One hole at infinite repulsion on a graph of seven sites and ten bonds

Six electrons, at most one to a site, move with the hopping T for each spin, whose one-particle matrix is also called T. For this Hamiltonian H, enclose the lowest eigenvalue E₀, and compare it with the fully polarized states, for
  (a) T = −(c₁†c₂ + c₂†c₃ + c₂†c₄ + c₂†c₅ + c₃†c₅ + c₄†c₅ + c₄†c₆ + c₅†c₆ + c₅†c₇ + c₆†c₇ + h.c.)
  (b) T = −(c₁†c₂ + c₂†c₃ + c₂†c₄ + 3c₂†c₅ + 3c₃†c₅ + 2c₄†c₅ + 2c₄†c₆ + 2c₅†c₆ + 2c₅†c₇ + c₆†c₇ + h.c.)
  (c) T = −(2c₁†c₂ + 3c₂†c₃ + 2c₂†c₄ + 3c₂†c₅ + 2c₃†c₅ + 3c₄†c₅ + 3c₄†c₆ + 2c₅†c₆ + 3c₅†c₇ + 2c₆†c₇ + h.c.)

Bounds are rounded outwards (lower ones down, upper ones up). Percentages come from the rounded numbers as printed.

(a) Split a state by the hole's site. Each hop maps one part unitarily onto another, so by Cauchy–Schwarz the energy is at least that of one particle whose amplitudes are the parts' norms, with every hopping negative (Nagaoka). For a positive vector, the least ratio of image to vector bounds that matrix from below. The negative hoppings map (3, 10, 7, 10, 13, 9, 7) to (−10, −33, −23, −32, −43, −30, −22), so E₀ ≥ −10/3 ≥ −3.3334.

Among polarized electrons the hole moves with −T. For the hole's amplitudes x in a polarized state, xᵀ(2 − T)x = (1/2)(2x₁ + x₂)² + (1/2)(x₂ + 2x₃ + x₅)² + (1/4)(2x₂ + 2x₄ + x₅)² + (1/4)(2x₄ + x₅ + 2x₆)² + (1/4)(2x₅ + x₆ + 2x₇)² + (1/4)(x₆ + 2x₇)² + (1/2)x₆², so no polarized state lies below −2.

Pair the electrons instead, in singlets (i,j) = (c†ᵢ↑c†ⱼ↓ + c†ⱼ↑c†ᵢ↓)/√2, and add up one pairing for each site of the hole:
hole | singlets | amplitude a
1 | (2,4)(3,5)(6,7) | 2
2 | (1,4)(3,5)(6,7) | 5
3 | (1,4)(2,5)(6,7) | 4
4 | (1,3)(2,5)(6,7) | −2
5 | (1,4)(2,3)(6,7) | 6
6 | (1,4)(2,3)(5,7) | 3
7 | (1,4)(2,3)(5,6) | 3
A hop moves one end of a singlet, and each loop of 2k sites by which two pairings differ gives their overlap a factor (−½)ᵏ⁻¹. The hops have the overlaps 1 on 1–2, 2–3, 2–5, 3–5, 5–6, 5–7, 6–7; −1/2 on 2–4, 4–5; 1/4 on 4–6. So ⟨H⟩ = −2Σ |Tᵢⱼ|·overlap·aᵢaⱼ/Σ aᵢ² = −2(10 + 20 + 5 + 30 + 24 + 6 − 3/2 + 18 + 18 + 9)/103 = −277/103 ≤ −2.6893, and no ground state is fully polarized.

Hence −3.3334 ≤ E₀ ≤ −2.6893, a gap of 24% of the trial energy's depth below the spectrum's mean (at 0). Numerically (uncertified) E₀ ≈ −2.8558, so the lower bound has 74% of the slack.

(b) The negative hoppings map (3, 15, 13, 13, 23, 13, 9) to (−15, −98, −84, −87, −154, −81, −59), so E₀ ≥ −154/23 ≥ −6.6957.

For the hole's amplitudes x in a polarized state, xᵀ(5 − T)x = (1/5)(5x₁ + x₂)² + (1/5)(x₂ + 5x₃ + 3x₅)² + (1/5)(2x₅ + x₆ + 5x₇)² + (1/30)(5x₄ + 4x₅ + 12x₆)² + (4/105)(9x₂ + 5x₄ + 7x₅)² + (5/126)(−2x₂ + 9x₄)² + (61/45)x₂², so no polarized state lies below −5.

Pair the electrons instead:
hole | singlets | amplitude a
1 | (2,4)(3,5)(6,7) | 1
2 | (1,4)(3,5)(6,7) | 3
3 | (1,4)(2,5)(6,7) | 3
4 | (1,5)(2,3)(6,7) | 1
5 | (1,4)(2,3)(6,7) | 5
6 | (1,4)(2,3)(5,7) | 2
7 | (1,4)(2,3)(5,6) | 2
The hops have the overlaps 1 on 1–2, 2–3, 2–5, 3–5, 4–5, 5–6, 5–7, 6–7; −1/2 on 2–4, 4–6. So ⟨H⟩ = −2(3 + 9 − 3/2 + 45 + 45 + 10 − 2 + 20 + 20 + 4)/53 = −305/53 ≤ −5.7547, and no ground state is fully polarized.

Hence −6.6957 ≤ E₀ ≤ −5.7547, a gap of 16% of the trial energy's depth below the spectrum's mean (at 0). Numerically E₀ ≈ −6.0710, so the lower bound has 66% of the slack.

(c) The negative hoppings map (3, 12, 8, 12, 16, 10, 8) to (−24, −102, −68, −102, −132, −84, −68), so E₀ ≥ −17/2 = −8.5.

For the hole's amplitudes x in a polarized state, xᵀ(5 − T)x = (1/5)(5x₁ + 2x₂)² + (1/5)(3x₂ + 5x₃ + 2x₅)² + (1/5)(3x₅ + 2x₆ + 5x₇)² + (1/60)(12x₂ + 10x₄ + 9x₅)² + (1/120)(20x₄ + 9x₅ + 18x₆)² + (1/600)(15x₅ − 22x₆)² + (52/75)x₆², so no polarized state lies below −5.

Pair the electrons instead:
hole | singlets | amplitude a
1 | (2,6)(3,7)(4,5) | 2
2 | (1,6)(3,7)(4,5) | 6
3 | (1,6)(2,5)(4,7) | −2
4 | (1,6)(2,5)(3,7) | 5
5 | (1,6)(2,4)(3,7) | 7
6 | (1,2)(3,7)(4,5) | −2
7 | (1,6)(2,4)(3,5) | 3
The hops have the overlaps 1 on 1–2, 2–4, 2–5, 4–5, 5–7; −1/2 on 2–3, 3–5, 4–6, 5–6; 1/4 on 6–7. So ⟨H⟩ = −2(24 + 18 + 60 + 126 + 14 + 105 + 15 + 14 + 63 − 3)/131 = −872/131 ≤ −6.6564, and no ground state is fully polarized.

Hence −8.5 ≤ E₀ ≤ −6.6564, a gap of 28% of the trial energy's depth below the spectrum's mean (at 0). Numerically E₀ ≈ −7.3711, so the lower bound has 61% of the slack.